Closing an energy window from both sides: three C–C π bonds and one C–C σ bond of pentalene with its C5–H12 bond stretched to 1.25 Å

Pentalene (C₈H₆, SMILES C1=CC2=CC=CC2=C1, with its heavy atoms numbered from the left), with its C5–H12 bond stretched from 1.08 to 1.25 Å. Bond lengths in Å: C3–C4, C5–C6, C7–C8 1.35; C4–C5 1.47. We keep 8 electrons in 8 localized RHF/6-31G orbitals, and freeze the other 46. Filled in the mean field: 1 = σ(C4–C5), 2 = π(C3–C4), 3 = π(C7–C8), 4 = π(C5–C6). Empty: 5 = π*(C5–C6), 6 = π*(C3–C4), 7 = π*(C7–C8), 8 = σ*(C4–C5).

H = Σ h_pq E_pq + ½ Σ (pq|rs)(E_pq E_rs − δ_qr E_ps), where E_pq = a_p†a_q + b_p†b_q, and a and b annihilate up and down electrons. Our bounds are for this finite model, defined by these rounded integrals, with h_pq = h_qp, (pq|rs) = (qp|rs) = (rs|pq) and all others zero. Repulsion integrals under 15 were replaced by their mean field. All energies are in millihartree.
h11 = −3307, h22 = −2461, h33 = −2119, h44 = −2479, h55 = −2173, h66 = −2226, h77 = −1755, h88 = −2310, h18 = 12, h23 = −82, h24 = −142, h25 = −7, h26 = 153, h27 = 43, h34 = −54, h35 = 71, h36 = −65, h37 = −247, h45 = −162, h46 = 10, h47 = 49, h56 = −8, h57 = 98, h67 = −92
(11|11) = 706, (11|22) = 357, (11|33) = 196, (11|44) = 380, (11|55) = 384, (11|66) = 403, (11|77) = 194, (11|88) = 647, (22|22) = 429, (22|33) = 234, (22|44) = 238, (22|55) = 239, (22|66) = 444, (22|77) = 233, (22|88) = 357, (33|33) = 429, (33|44) = 220, (33|55) = 236, (33|66) = 234, (33|77) = 444, (33|88) = 194, (44|44) = 440, (44|55) = 449, (44|66) = 250, (44|77) = 214, (44|88) = 381, (55|55) = 482, (55|66) = 251, (55|77) = 230, (55|88) = 390, (66|66) = 486, (66|77) = 233, (66|88) = 406, (77|77) = 487, (77|88) = 192, (88|88) = 642
(12|12) = 17, (14|14) = 22, (15|15) = 19, (16|16) = 20, (18|18) = 153, (26|26) = 127, (35|35) = 17, (37|37) = 127, (45|45) = 132, (58|58) = 18, (68|68) = 21
(11|24) = 36, (11|26) = −99, (11|27) = −28, (11|35) = −28, (11|36) = 26, (11|37) = 42, (11|45) = 104, (11|47) = −27, (11|56) = 35, (22|18) = 64, (22|23) = 15, (22|25) = −30, (22|27) = −30, (22|36) = 32, (22|37) = 36, (22|45) = 18, (22|46) = −33, (33|23) = 15, (33|26) = 37, (33|27) = 32, (33|35) = 40, (33|36) = −31, (33|45) = −32, (33|47) = 23, (33|56) = −17, (44|18) = −69, (44|25) = 29, (44|26) = −23, (44|35) = −40, (44|37) = 45, (44|46) = 34, (44|47) = −26, (44|56) = 15, (55|18) = −78, (55|25) = 33, (55|26) = −20, (55|34) = 15, (55|35) = −42, (55|37) = 49, (55|46) = 36, (55|47) = −25, (66|18) = 81, (66|25) = −32, (66|27) = −35, (66|36) = 36, (66|37) = 37, (66|45) = 28, (66|46) = −37, (77|26) = 36, (77|27) = 36, (77|35) = 45, (77|36) = −35, (77|45) = −30, (77|47) = 27, (77|56) = −18, (88|24) = 31, (88|26) = −98, (88|27) = −28, (88|35) = −29, (88|36) = 25, (88|37) = 40, (88|45) = 103, (88|47) = −28, (88|56) = 40
(12|16) = −17, (12|68) = −17, (14|15) = 19, (14|58) = −18, (15|58) = −18, (16|68) = 19, (18|25) = −18, (18|26) = −38, (18|45) = −40, (18|46) = −29, (23|26) = 20, (23|37) = 20, (24|26) = −22, (24|45) = 20, (26|56) = −25, (26|67) = −22, (34|37) = 15, (34|45) = −24, (37|57) = 26, (37|67) = −22, (45|56) = 26, (45|57) = −17

We want a narrow window on the energy E of the lowest singlet. Is the lower bound or the trial state more at fault? The variational 2-RDM (two-electron reduced density matrix) lower bound, or bootstrap, is a semidefinite program. Its unknowns are the one- and two-body moments (expectation values), and it minimizes ⟨H⟩ under conditions that the true state meets. The moments that it finds, the minimizer, need not be those of any state. They can be taken real, and averaged over spin rotations and the changes of orbitals' signs that leave H unchanged. We start with the sum rules ⟨N⟩ = 8, ⟨E_pq N⟩ = 8⟨E_pq⟩ and ⟨S²⟩ = 0, and with ⟨O†O⟩ ≥ 0 for every O that removes two electrons (the P condition), adds two (Q) or moves one (G). At each step we try further conditions, going on to larger ones, up to a limit, if none gains much. We shortlist them by their results, and from that list keep the cheapest that gains at least three quarters as much as the best. We then try some larger trial states, and take the smallest that would gain more than that condition did. As if full CI were out of reach, we allow at most 1499 coefficients.

For orbital 1, say, α1 = a1†a1, β1 = b1†b1, α1′ = 1 − α1, n1 = E11, m1 = 2 − n1, S1 is its spin, and z1 and s1 project on zero and single occupation. A configuration lists the number of electrons in each orbital. The upper bound comes from a cheap configuration-interaction (CI) trial state, here CI in the configurations 22220000, 22202000, 22020020, 20220200, 02220002, 12211001, 11220101, 12210101, 11221001 and 02220200, at −12385.231. Its main configurations, with their weights rounded down, are 22220000 92.4%, 22202000 2.5%, 22020020 2.1%, 20220200 2.0%, 02220002 0.45%, 12211001 0.13%. We start from the minimizer's likeliest configuration, and add others, now and later, in order of their gains in perturbation theory. Numbers are computed in floating point unless they are called proved. Proved bounds are rounded outwards. Unproved energies and gains can be off by 1 in their last digit, as we round them so that they add up. Working uses the printed numbers, an expectation value given without working uses the unrounded moments, and a 0 may be a small number rounded.

Step 1. P, Q and G give −12406.371, which leaves a gap of 21.140. We show a few of the moments, rounded, in units of 10⁻⁴. We mostly pick ones that differ a lot from the trial state's, or that a test below depends on.
moment | meaning | trial state | minimizer
m3 | holes in π(C7–C8) | 434 | 917
n7 | electrons in π*(C7–C8) | 434 | 921
z1 | σ(C4–C5) empty | 46 | 77
m1m2 | holes in σ(C4–C5) times holes in π(C3–C4) | 15 | 245
m1n8 | holes in σ(C4–C5) times electrons in σ*(C4–C5) | 219 | 333
S1·S8 | spin correlation of σ(C4–C5) and σ*(C4–C5) | −27 | −42
E62² | a pair from π(C3–C4) to π*(C3–C4) | −2774 | −3617
Against the trial state, the minimizer changes the terms of H that move no electrons by +61.60. Among the others, it saves most on moving a pair from π(C3–C4) to π*(C3–C4) (−10.70), then a pair from π(C7–C8) to π*(C7–C8) (−10.56), then a pair from π(C5–C6) to π*(C5–C6) (−10.07).
With K = n5 + n6 + n7 + n8 electrons excited, ⟨K(K − 1)⟩/⟨K⟩ would be 1 for double excitations alone. It is 1.00 in the trial state and 2.26 in the minimizer, whose excitations come in larger bunches.

Erdahl's T1 condition is ⟨O†O + OO†⟩ ≥ 0 for any sum O of products of three annihilators. The three-body terms cancel. T2 is like T1, but for products of a creator followed by two annihilators. The negative eigenvalues of the whole T1 matrix, over spin orbitals, add up to −4734 in those units, with most weight on products of the orbitals 246 (7%), 357 (5%), 245 (5%) and 347 (5%). Those of T2 add up to −20903, led by 5†45 (2%), 5†37 (2%), 6†26 (2%) and 7†45 (2%).

To find the numbered tests, we scan thousands of simple inequalities at the minimizer, and pick a few that it breaks, favouring short ones with a large estimated gain.

(1) The spin of σ*(C4–C5) can couple to σ(C4–C5) only while that holds one electron, and S1·S8 is −¾ in a singlet and ¼ in a triplet. So S1·S8 ≥ −¾ s1.
⟨¾ s1 + S1·S8⟩ = ¾(51) + (−42) = −3.75, which is impossible. The trial state gives 0.6.

(2) X = β2′ + α8 − α1′ takes integer values, so X(X − 1) ≥ 0.
⟨½X(X − 1)⟩ = ⟨α1′ − α1′β2′ − α1′α8 + β2′α8⟩ = 103 − 64 − 97 + 50 = −8, which is impossible. The trial state gives 0.9.

T2′ extends T2 by letting each of its two squares add its own single annihilators, on any of the same orbitals, to O. Three sets in braces give the orbitals for each of O's three factors. Doublet or quartet limits O to that spin. We can ask that a few orbitals have a positive reduced density matrix, with only the electron numbers and spins that the other orbitals can complete. Its higher moments are new unknowns, shared with any other condition on those orbitals.
A condition's cost is its number of Lagrange multipliers: one for an equation or inequality, and r(r + 1)/2 for each spin block with r rows, which makes 6304 for P, Q and G. Its least eigenvalue is that of its matrix at the current minimizer, in the moments' units, with a row for each distinct product of operators. Its gain is the rise in the bound when we add it and solve again. A density matrix has a row for each allowed state. Higher moments are chosen to make the least eigenvalue as large as possible, even where kept conditions share them.
To search for good orbitals for a type of condition, we estimate the gains of many choices, solve with up to three of the most promising, and list the best. Other candidates may just take the orbitals of a numbered test. In all we solve with 11 conditions, and list 8.
condition | cost | least eigenvalue | gain
(2) alone | 1 | – | 0.024
(1) alone | 1 | – | 0.018
density matrix of {1,8} | 15 | −0.58 | 0.018
T2 on {5,6,7}†{7}{5,6} | 99 | −54 | 0.279
density matrix of {4,5,6} | 105 | −6.1 | 0.555
density matrix of {1,2,8} | 105 | −1.8 | 0.193
quartet T2 on {2,4,5,6}†{4,6,7}{5,6,7} | 300 | −65 | 0.895
T2′ on {5,6,7}†{7}{3,5,6} | 396 | −61 | 0.384
We keep quartet T2 on {2,4,5,6}†{4,6,7}{5,6,7}, and the gap falls to 20.245.

We can also lower the upper bound. The trial state has 14 coefficients, one for each spin-adapted configuration, and we try some with more.
trial state | coefficients | fall in energy
the same CI with 20202200 and 22002020 added | 16 | 2.055
the same CI with 20202200, 22002020, 20020220 and 22201010 added | 18 | 3.586
CI with a fixed number of electrons in each group of orbitals (2 in {1,8}, 2 in {2,6}, 2 in {3,7}, 2 in {4,5}) | 150 | 2.858
multireference CISD (up to two electrons moved from 22220000 or 22202000) | 261 | 8.888
We move to the same CI with 20202200 and 22002020 added, at −12387.286, and the gap falls to 18.190.

Step 2.
moment | meaning | trial state | minimizer
n7 | electrons in π*(C7–C8) | 467 | 901
z1 | σ(C4–C5) empty | 46 | 77
m2n7 | holes in π(C3–C4) times electrons in π*(C7–C8) | 0 | 619
E65 | an electron from π*(C5–C6) to π*(C3–C4) | 16 | −229
E73² | a pair from π(C7–C8) to π*(C7–C8) | −2972 | −3647
⟨K(K − 1)⟩/⟨K⟩ is 2.14, against 1.07 in the trial state.

The negative eigenvalues of T1 add up to −3812, led by 246 (7%), 357 (6%), 237 (5%) and 457 (5%). Those of T2 add up to −15912, led by 4†37 (2%), 6†26 (2%), 6†37 (2%) and 5†45 (2%).

(3) W = 8 S1·S8 + 3 S1·S2 vanishes unless σ(C4–C5) has an unpaired electron. If only orbital 8 has one too, W ≥ −6, and if only 2 has, W ≥ −9/4. If both have, W is 11/4 in the quartet and −25/4 or ¾ in the doublets. So W ≥ −(25/4) s1.
⟨(25/4) s1 + 8 S1·S8 + 3 S1·S2⟩ = (25/4)(50) + 8(−41) + 3(−12) = −51.5, which is impossible. The trial state gives 9.2. Mixing in 51.5/60.7 ≈ 85% of the trial state would repair it, so alone it can close at most that much of the gap.

(4) This tests the amplitude for moving an electron from π*(C5–C6) to π*(C3–C4) with the T1 operators u = a2a4a5 and v = a2a4a6, writing (u,v) for ⟨u†v + vu†⟩.
(u,u) = ⟨α2α4α5 + α2′α4′α5′⟩ = ⟨α5 + α2′α4′ − α2′α5 − α4′α5⟩ = 475 + 93 − 121 − 422 = 25
(v,v) = ⟨α2α4α6 + α2′α4′α6′⟩ = ⟨α6 + α2′α4′ − α2′α6 − α4′α6⟩ = 432 + 93 − 380 − 138 = 7
(u,v) = ⟨a6†a5 − a6†a5α2′ − a6†a5α4′⟩ = −115 − (−33) − (−35) = −47
For O = u + v, (O,O) = 25 + 7 + 2(−47) = −62, which is impossible. The trial state gives 0.9.

Braces limit O to some orbitals.
We solve with 13 conditions, and list 9.
condition | cost | least eigenvalue | gain
(4) alone | 1 | – | 0.143
(3) alone | 1 | – | 0.020
density matrix of {4,5,6} | 105 | −1.7 | 0.070
T1 on {2,4,5,6} | 220 | −34 | 0.339
T2′ on {5,7}†{4,7}{5,7} | 231 | −25 | 0.083
(3) for every choice of orbitals | 336 | – | 0.024
quartet T2 on {2,3,4,5,6,7}†{3,5,7}{4,5,7} | 666 | −55 | 1.159
T2 on {5,7}†{2,4,7}{5,6,7} | 731 | −50 | 0.394
T1 on {2,3}{3,4,7}{3,5,6,7} | 735 | −72 | 1.454
We keep quartet T2 on {2,3,4,5,6,7}†{3,5,7}{4,5,7}, and the gap falls to 17.031.

trial state | coefficients | fall in energy
the same CI with 20020220, 22201010, 22021010, 02202002, 22020110, 20220110, 00220202 and 21212000 added | 24 | 4.449
CI with no singly occupied orbital (DOCI) | 70 | −3.729
multireference CISD (up to two electrons moved from 22220000 or 22202000) | 261 | 6.833
multireference CISD (up to two electrons moved from 22220000, 22202000 or 22020020) | 366 | 8.948
We move to the same CI with 20020220, 22201010, 22021010, 02202002, 22020110, 20220110, 00220202 and 21212000 added, at −12391.735, and the gap falls to 12.582.

Step 3.
moment | meaning | trial state | minimizer
z1 | σ(C4–C5) empty | 51 | 77
m2n7 | holes in π(C3–C4) times electrons in π*(C7–C8) | 36 | 544
m3n6 | holes in π(C7–C8) times electrons in π*(C3–C4) | 40 | 513
m3n7 | holes in π(C7–C8) times electrons in π*(C7–C8) | 1129 | 1500
E62² | a pair from π(C3–C4) to π*(C3–C4) | −3159 | −3569
Against the trial state, the minimizer changes the terms of H that move no electrons by +38.18. Among the others, it saves most on moving a pair from π(C3–C4) to π*(C3–C4) (−5.21), then a pair from π(C7–C8) to π*(C7–C8) (−4.58), then an electron from π*(C3–C4) to π*(C7–C8) (−3.41).
⟨K(K − 1)⟩/⟨K⟩ is 2.15, against 1.10 in the trial state.

The negative eigenvalues of T1 add up to −2584, led by 246 (7%), 357 (5%), 245 (5%) and 237 (5%). Those of T2 add up to −11253, led by 6†26 (2%), 2†16 (2%), 2†26 (2%) and 2†18 (2%).

(5) This tests the amplitude for moving an electron from π*(C5–C6) to π*(C3–C4) with the T1 operators u = a3a5a7 and v = a3a6a7.
(u,u) = ⟨α3α5α7 + α3′α5′α7′⟩ = ⟨α3′ − α3′α5 − α3′α7 + α5α7⟩ = 431 − 98 − 375 + 58 = 16
(v,v) = ⟨α3α6α7 + α3′α6′α7′⟩ = ⟨α3′ − α3′α6 − α3′α7 + α6α7⟩ = 431 − 132 − 375 + 109 = 33
(u,v) = ⟨−a6†a5α3′ + a6†a5α7⟩ = −(−39) + 10 = 49
For O = u − v, (O,O) = 16 + 33 − 2(49) = −49, which is impossible. The trial state gives 0.

(6) This tests the amplitude for moving two electrons from σ(C4–C5) and π*(C5–C6) to π(C5–C6) and σ*(C4–C5) with the T2 operators u = b1†a1a8, v = b2†a1a6 and w = b4†a1a5.
(u,u) = ⟨α1β1′α8 + α1′β1α8′⟩ = ⟨α1′ − α1′β1′ − α1′α8 + β1′α8⟩ = 101 − 77 − 96 + 69 = −3, which is already impossible
(v,v) = ⟨α1β2′α6 + α1′β2α6′⟩ = ⟨α1′ − α1′β2′ − α1′α6 + β2′α6⟩ = 101 − 67 − 55 + 371 = 350
(w,w) = ⟨α1β4′α5 + α1′β4α5′⟩ = ⟨α1′ − α1′β4′ − α1′α5 + β4′α5⟩ = 101 − 51 − 45 + 402 = 407
(u,v) = ⟨−a8†b2†b1a6⟩ = −51
(u,w) = ⟨−a8†b4†b1a5⟩ = −56
(v,w) = ⟨−a6†b4†b2a5⟩ = 14
For O = 11u + v + w, (O,O) = 121(−3) + 350 + 407 + 22(−51) + 22(−56) + 2(14) = −1932, which is impossible. The trial state gives 413.

We solve with 12 conditions, and list 8.
condition | cost | least eigenvalue | gain
(6) with any coefficients | 6 | −17 | 0.255
density matrix of {1,2,8} | 105 | −1.9 | 0.246
T1 on {3,5,6,7} | 220 | −25 | 0.145
T1 on {2,3}{3,7}{2,5,6,7} | 281 | −27 | 0.409
T1 on {2,3}{3,4,7}{3,5,6,7} | 735 | −39 | 0.821
T2 on {2,3,5,6,7}†{2,6}{6,7} | 750 | −24 | 0.149
density matrix of {3,5,6,7} | 945 | −1.3 | 1.070
T2′ on {2,5,6,7}†{3,7}{3,6,7} | 981 | −35 | 0.170
We keep T1 on {2,3}{3,4,7}{3,5,6,7}, and the gap falls to 11.761.

trial state | coefficients | fall in energy
the same CI with 02020022, 21210200, 20221100 and 22022000 added | 28 | 1.383
CISD (up to two electrons moved from 22220000) | 153 | −1.253
CISDT (up to three electrons moved from 22220000) | 569 | −0.487
CISDTQ (up to four electrons moved from 22220000) | 1195 | 5.578
We move to the same CI with 02020022, 21210200, 20221100 and 22022000 added, at −12393.118, and the gap falls to 10.378.

Step 4.
moment | meaning | trial state | minimizer
m1n8 | holes in σ(C4–C5) times electrons in σ*(C4–C5) | 246 | 328
m2n5 | holes in π(C3–C4) times electrons in π*(C5–C6) | 51 | 438
m2n7 | holes in π(C3–C4) times electrons in π*(C7–C8) | 40 | 441
m3n8 | holes in π(C7–C8) times electrons in σ*(C4–C5) | 6 | 229
E62² | a pair from π(C3–C4) to π*(C3–C4) | −3240 | −3548
⟨K(K − 1)⟩/⟨K⟩ is 2.07, against 1.11 in the trial state.

The negative eigenvalues of T1 add up to −2031, led by 137 (5%), 268 (4%), 256 (4%) and 168 (3%). Those of T2 add up to −9910, led by 2†16 (2%), 7†38 (2%), 6†26 (2%) and 6†28 (2%).

(7) X = α1′ + β3′ − α8 takes integer values, so X(X − 1) ≥ 0.
⟨½X(X − 1)⟩ = ⟨α8 + α1′β3′ − α1′α8 − β3′α8⟩ = 95 + 51 − 95 − 57 = −6, which is impossible. The trial state gives 0.2.

We solve with 11 conditions, and list 7.
condition | cost | least eigenvalue | gain
density matrix of {1,3,8} | 105 | −0.62 | 0.050
(7) for every choice of orbitals | 168 | – | 0.019
T1 on {1,4}{1,5,8}{5,6,8} | 370 | −19 | 0.312
T2 on {1,2,4,5}†{1}{5,6,8} | 378 | −17 | 0.408
T1 on {1,4,5,6,8} | 875 | −20 | 0.684
density matrix of {3,5,6,7} | 945 | −0.82 | 0.626
quartet T2 on {1,2,5,6,8}†{1,4,6,8}{2,4,6,8} | 1275 | −23 | 0.859
We keep T1 on {1,4,5,6,8}, and the gap falls to 9.694.

trial state | coefficients | fall in energy
the same CI with 21120020 and 21120200 added | 30 | 0.474
multireference CISD (up to two electrons moved from 22220000 or 22202000) | 261 | 1.001
multireference CISD (up to two electrons moved from 22220000, 22202000 or 22020020) | 366 | 3.116
CI with at most two singly occupied orbitals | 630 | −2.798
We move to multireference CISD (up to two electrons moved from 22220000 or 22202000), at −12394.119, and the gap falls to 8.693.

Step 5. The unit is now 10⁻⁵.
moment | meaning | trial state | minimizer
z1 | σ(C4–C5) empty | 482 | 675
m2m3 | holes in π(C3–C4) times holes in π(C7–C8) | 117 | 4115
m2n7 | holes in π(C3–C4) times electrons in π*(C7–C8) | 335 | 4672
S1·S8 | spin correlation of σ(C4–C5) and σ*(C4–C5) | −264 | −435
E62² | a pair from π(C3–C4) to π*(C3–C4) | −31207 | −35385
Against the trial state, the minimizer changes the terms of H that move no electrons by +27.09. Among the others, it saves most on moving a pair from π(C3–C4) to π*(C3–C4) (−5.30), then a pair from π(C7–C8) to π*(C7–C8) (−4.75), then a pair from σ(C4–C5) to σ*(C4–C5) (−2.64).
⟨K(K − 1)⟩/⟨K⟩ is 2.08, against 1.08 in the trial state.

The negative eigenvalues of T1 add up to −17610, led by 137 (6%), 256 (5%), 138 (5%) and 456 (4%). Those of T2 add up to −81966, led by 6†28 (3%), 2†16 (3%), 6†26 (2%) and 2†26 (2%).

(8) This tests the amplitude for moving two electrons from σ(C4–C5) and π*(C5–C6) to π(C5–C6) and σ*(C4–C5) with the T2 operators u = b1†a1a8 and v = b4†a1a5.
(u,u) = ⟨α1β1′α8 + α1′β1α8′⟩ = ⟨α1′ − α1′β1′ − α1′α8 + β1′α8⟩ = 947 − 675 − 896 + 606 = −18, which is already impossible
(v,v) = ⟨α1β4′α5 + α1′β4α5′⟩ = ⟨α1′ − α1′β4′ − α1′α5 + β4′α5⟩ = 947 − 486 − 392 + 3914 = 3983
(u,v) = ⟨−a8†b4†b1a5⟩ = −299
For O = 14u + v, (O,O) = 196(−18) + 3983 + 28(−299) = −7917, which is impossible. The trial state gives 2481.

We solve with 10 conditions, and list 6.
condition | cost | least eigenvalue | gain
T2 on {1,4}†{1}{5,8} | 46 | −41 | 0.081
density matrix of {1,6,8} | 105 | −7.8 | 0.094
quartet T2 on {1,2,5,6,8}†{1,4,6,8}{2,4,6,8} | 1275 | −156 | 0.473
quartet T2 on {2,3,4,6,7} | 1275 | −236 | 0.303
T1 on {3,5,6}{4,6,7}{2,3,4,5,7} | 1602 | −378 | 0.830
T2′ on {5,6,7}†{2,3,7}{2,3,6,7} | 1711 | −344 | 0.190
We keep T1 on {3,5,6}{4,6,7}{2,3,4,5,7}, and the gap falls to 7.863.

trial state | coefficients | fall in energy
the same CI with 20020220, 00220202 and 02020022 added | 264 | 1.970
the same CI with 20020220, 00220202, 02020022, 10211201, 11020121, 12011021, 20120120 and 12010121 added | 273 | 2.462
multireference CISD (up to two electrons moved from 22220000, 22202000 or 22020020) | 366 | 2.115
CISDTQ (up to four electrons moved from 22220000) | 1195 | 3.194
We move to the same CI with 20020220, 00220202 and 02020022 added, at −12396.089, and the gap falls to 5.893.

Step 6.
moment | meaning | trial state | minimizer
z1 | σ(C4–C5) empty | 531 | 661
m2m4 | holes in π(C3–C4) times holes in π(C5–C6) | 541 | 4245
m2n5 | holes in π(C3–C4) times electrons in π*(C5–C6) | 735 | 4515
S1·S8 | spin correlation of σ(C4–C5) and σ*(C4–C5) | −263 | −422
E62² | a pair from π(C3–C4) to π*(C3–C4) | −33364 | −35105
⟨K(K − 1)⟩/⟨K⟩ is 2.12, against 1.11 in the trial state.

The negative eigenvalues of T1 add up to −12737, led by 137 (7%), 268 (5%), 138 (5%) and 228 (5%). Those of T2 add up to −67198, led by 6†28 (3%), 2†16 (3%), 6†26 (3%) and 7†38 (2%).

(9) This tests the amplitude for moving two electrons from σ(C4–C5) and π*(C3–C4) to π(C3–C4) and σ*(C4–C5) with the T2 operators u = b1†a1a8 and v = b2†a1a6.
(u,u) = ⟨α1β1′α8 + α1′β1α8′⟩ = ⟨α1′ − α1′β1′ − α1′α8 + β1′α8⟩ = 925 − 661 − 885 + 604 = −17, which is already impossible
(v,v) = ⟨α1β2′α6 + α1′β2α6′⟩ = ⟨α1′ − α1′β2′ − α1′α6 + β2′α6⟩ = 925 − 574 − 481 + 3510 = 3380
(u,v) = ⟨−a8†b2†b1a6⟩ = −368
For O = 13u + v, (O,O) = 169(−17) + 3380 + 26(−368) = −9061, which is impossible. The trial state gives 2316. So alone it can close at most 9061/11377 ≈ 80% of the gap.

We solve with 11 conditions, and list 7.
condition | cost | least eigenvalue | gain
(9) alone | 1 | – | 0.092
T2 on {1,2}†{1}{6,8} | 46 | −57 | 0.096
density matrix of {1,2,6,8} | 945 | −7.7 | 0.550
quartet T2 on {1,2,5,6,8}†{1,4,6,8}{2,4,6,8} | 1275 | −154 | 0.422
T2 on {1,2,3,4,5,6}†{1}{1,4,6,7,8} | 1785 | −150 | 0.391
quartet T2 on {1,3,4,5,6,8}†{1,4,6,8}{2,4,6,8} | 1830 | −201 | 0.418
T1 on {1,2}{1,5,6,8}{2,3,4,6,8} | 2046 | −256 | 0.547
We keep the density matrix of {1,2,6,8}, and the gap falls to 5.343.

trial state | coefficients | fall in energy
the same CI with 10211201, 20120120 and 12011021 added | 269 | 0.336
the same CI with 10211201, 20120120, 12011021, 11020121, 21020210, 12010121, 20002220 and 20021210 added | 276 | 0.670
multireference CISD (up to two electrons moved from 22220000, 22202000 or 22020020) | 366 | 0.145
CISDTQ (up to four electrons moved from 22220000) | 1195 | 1.224
We move to the same CI with 10211201, 20120120, 12011021, 11020121, 21020210, 12010121, 20002220 and 20021210 added, at −12396.759, and the gap falls to 4.673.

We stop here, at our limit of six steps.

These six additions cost 5123. Leaving out each addition in turn would lose 0.004, 0.096, 0.024, 0.515, 0.828 and 0.550. For comparison, with the last trial state, P, Q and G would leave 3.307 with all of T1 at a cost of 15792, or 1.050 with all of T2′ at a cost of 164856.

For the conditions that we kept, the Lagrange multipliers write H as a constant plus terms with nonnegative expectation values (a sum-of-squares certificate, too long to print). Rounding them and the trial state, checking in exact arithmetic and rounding the result outwards proves −12401.432 ≤ E ≤ −12396.759.
Evaluating the certificate in the trial state shows where the remaining gap is, rounded so as to add up: 0.319 in P, 0.514 in Q, 2.221 in G, 0.046 in quartet T2 on {2,4,5,6}†{4,6,7}{5,6,7}, 0.226 in quartet T2 on {2,3,4,5,6,7}†{3,5,7}{4,5,7}, 0.119 in T1 on {2,3}{3,4,7}{3,5,6,7}, 0.258 in T1 on {1,4,5,6,8}, 0.801 in T1 on {3,5,6}{4,6,7}{2,3,4,5,7} and 0.169 in the density matrix of {1,2,6,8}. Full CI, which is affordable here, gives −12397.510, so 0.751 of the gap is the trial state's own error.